Pairing of 49 active electrons in shells of a spherical metal cluster: quasi-spin bounds

Above four frozen levels, the model keeps six levels (1f, 2p, 1g, 2d, 1h, 3s) at ε = 0, 1.1, 1.8, 3.4, 3.9, 4 (in model units), with room for 7, 3, 9, 5, 11, 1 time-reversed pairs. Of the 49 electrons, one in 1h stays unpaired (seniority 1), and its fixed energy 3.9 is left out. With p_j pairs in level j, and S₊ = Σ S_j₊ creating a pair in any state,
H = 2.2 p₂ + 3.6 p₃ + 6.8 p₄ + 7.8 p₅ + 8 p₆ − G S₊S₋, G = 0.1.
Bound the lowest energy E in this sector.

Bounds are rounded outwards (lower ones down, upper ones up), and the terms that go into them to the safe side. Gaps come from the printed numbers, unless stated otherwise.

Blocking leaves Ω = 7, 3, 9, 5, 10, 1 places for 24 pairs. The levels are quasi-spins 7/2, 3/2, 9/2, 5/2, 5, 1/2, with S_j₊S_j₋ = p_j(Ω_j − p_j + 1). The Fermi sea p = (7, 3, 9, 5, 0, 0) gives E ≤ 73 − 0.1·(7·1 + 3·1 + 9·1 + 5·1) = 70.6. The total quasi-spin is ≤ 35/2, so its Casimir gives S₊S₋ ≤ 24·12 = 288 and E ≥ 73 − 0.1·288 = 44.2. The state φ that attains 288 fills each level to 24/35, and has energy (24/35)·159 − 28.8 ≤ 80.23.

Pair vibrations (RPA). Close the lowest three levels, with 19 pairs and energy 39. Let b = S_j₋/√Ω_j above and S_j₊/√Ω_j below. Then b†b is at most the number of excitations and [b, b†] ≤ 1, so Bogoliubov's sum of squares for true bosons, if stable, still bounds H from below. Give the bosons the coupling 0.059, and bound the other 0.041 of G by the Casimir. The modes solve
7/z + 3/(z − 2.2) + 9/(z − 3.6) + 5/(6.8 − z) + 10/(7.8 − z) + 1/(8 − z) = 1/0.059.
At z = 5.861 the left side is at most 1.195 + 0.820 + 3.981 + 5.325 + 5.158 + 0.468 < 1/0.059, so this chemical potential is stable, and the roots below that are ≤ 0.367, 2.366 and 4.673. Their shifts from the closed levels give the zero-point energy, and the five extra pairs count at the chemical potential, so E ≥ 39 + 5·5.861 − (0.367 − 0) − (2.366 − 2.2) − (4.673 − 3.6) − 0.041·288 ≥ 54.89.

Cauchy–Schwarz. Here the hole ordering S₊S₋ = S₋S₊ + 13 does better. With weights w = 0.1, 0.06, 0.2, 0.2, 0.37, 0.07 of sum 1, S₋S₊ ≤ Σ S_j₋S_j₊/w_j, so H ≥ Σ f_j(p_j) − 1.3 with convex f_j:
f₁ = −(0.1/0.1)(p + 1)(7 − p), increments −5.00, −3.00, −1.00, 1.00, 3.00, 5.00, 7.00
f₂ = 2.2 p − (0.1/0.06)(p + 1)(3 − p), increments 0.53, 3.87, 7.20
f₃ = 3.6 p − (0.1/0.2)(p + 1)(9 − p), increments 0.10, 1.10, 2.10, 3.10, …, 8.10
f₄ = 6.8 p − (0.1/0.2)(p + 1)(5 − p), increments 5.30, 6.30, 7.30, 8.30, 9.30
f₅ = 7.8 p − (0.1/0.37)(p + 1)(10 − p), increments 5.64, 6.18, 6.72, 7.26, …, 10.50
f₆ = 8 p − (0.1/0.07)(p + 1)(1 − p), increments 9.43
The 24 smallest increments end at 7.26 (next: 7.30) and give p = (7, 3, 8, 2, 4, 0), so E ≥ 0 + 6.6 + 24.3 + 9.1 + 23.091 − 1.429 − 1.3 ≥ 60.36.

Two-level pieces. Write H as a sum of five pieces, each with one step of the spectrum and a share of G, so that E is at least the sum of their minima. With q pairs above level k, a piece is tridiagonal in q, for two quasi-spins that Perron–Frobenius makes maximal.
k | piece | quasi-spins | q | lowest ≥
1 | 2.2 q − 0.001 S₊S₋ | 7/2, 14 | 17 to 24 | 37.188
2 | 1.4 q − 0.006 S₊S₋ | 5, 25/2 | 14 to 24 | 18.488
3 | 3.2 q − 0.067 S₊S₋ | 19/2, 8 | 5 to 16 | 7.709
4 | 1 q − 0.025 S₊S₋ | 12, 11/2 | 0 to 11 | −1.806
5 | 0.2 q − 0.001 S₊S₋ | 17, 1/2 | 0 to 1 | −0.266
Piece 1 has diagonal (37.189, 39.39, 41.595, 43.804, 46.017, 48.234, 50.455, 52.68) and off-diagonal −0.001·(√1386, √2280, √2700, √2688, √2310, √1656, √840). Shifted by −37.188, its pivots are 0.00100, 0.816, 4.40, 6.62, 8.83, 11.0, 13.3, 15 > 0.
Piece 5 has diagonal (−0.264, −0.077) and off-diagonal −0.001·(√264). Shifted by 0.266, its pivots are 0.00200, 0.057 > 0.
Summing all five, E ≥ 61.31.

Barta. No off-diagonal element of H is positive, so E is at least the least local energy Hψ/ψ of any ψ > 0. With the amplitude Π x_j^p_j on each placement of the 24 pairs, Hψ/ψ = Σ 2ε_j p_j − G[24 + (Σ p_j/x_j)(Σ (Ω_j − p_j) x_j)]. For x = 1, 0.76, 0.627, 0.312, 0.196, 0.18, the five lowest of the 1,579 fillings p and the highest are
(7, 3, 9, 5, 0, 0): 73 − 0.1·(24 + 41.328·2.14) ≥ 61.75
(7, 3, 9, 0, 4, 1): 78.2 − 0.1·(24 + 51.266·2.736) ≥ 61.77
(7, 3, 9, 0, 5, 0): 78 − 0.1·(24 + 50.812·2.72) ≥ 61.77
(0, 0, 8, 5, 10, 1): 148.8 − 0.1·(24 + 85.361·9.907) ≥ 61.83
(0, 3, 5, 5, 10, 1): 144.6 − 0.1·(24 + 84.524·9.508) ≥ 61.83
(2, 3, 9, 5, 5, 0): 112 − 0.1·(24 + 61.838·6.16) ≥ 71.50
So E ≥ 61.75.

The projected BCS state (S₁₊ + 0.71 S₂₊ + 0.54 S₃₊ + 0.19 S₄₊ + 0.13 S₅₊ + 0.12 S₆₊)²⁴|blocked⟩/24! has a squared norm of about 1.97×10⁻¹⁰, the t²⁴ coefficient of (1 + t)⁷ (1 + 0.5041 t)³ (1 + 0.2916 t)⁹ (1 + 0.0361 t)⁵ (1 + 0.0169 t)¹⁰ (1 + 0.0144 t). It has ⟨p⟩ ≈ 6.80, 2.83, 8.15, 2.62, 3.31, 0.295 and, from unrounded values, Σ 2ε_j⟨p_j⟩ ≤ 81.5442 and ⟨S₊S₋⟩ ≥ 174.4815, so E ≤ 81.5442 − 0.1·174.4815 ≤ 64.097. Barta's least and greatest local energies Hψ/ψ for a converged ψ > 0 (1,579 components, 60 ms) give 64.076 ≤ E ≤ 64.077, with ⟨p⟩ ≈ 6.80, 2.84, 8.17, 2.66, 3.24, 0.290. That upper bound is a gain of 6.523 on the sea, of which this projected state misses 0.31%.

The column G = 0.1 gives the gap from each lower bound above to 64.077, as a share of that gain. The other two use their own gains, and retuned, unrounded bounds.
method | G = 0.025 | G = 0.1 | G = 0.4 | time
Casimir | 6654% | 305% | 42% | <1 ms
bosons | 19% | 141% | 28% | 0.2 s
Cauchy–Schwarz | 247% | 57% | 27% | 0.1 s
two-level pieces | 611% | 42% | 2.7% | 0.4 s
Barta | 464% | 36% | 2.1% | 80 ms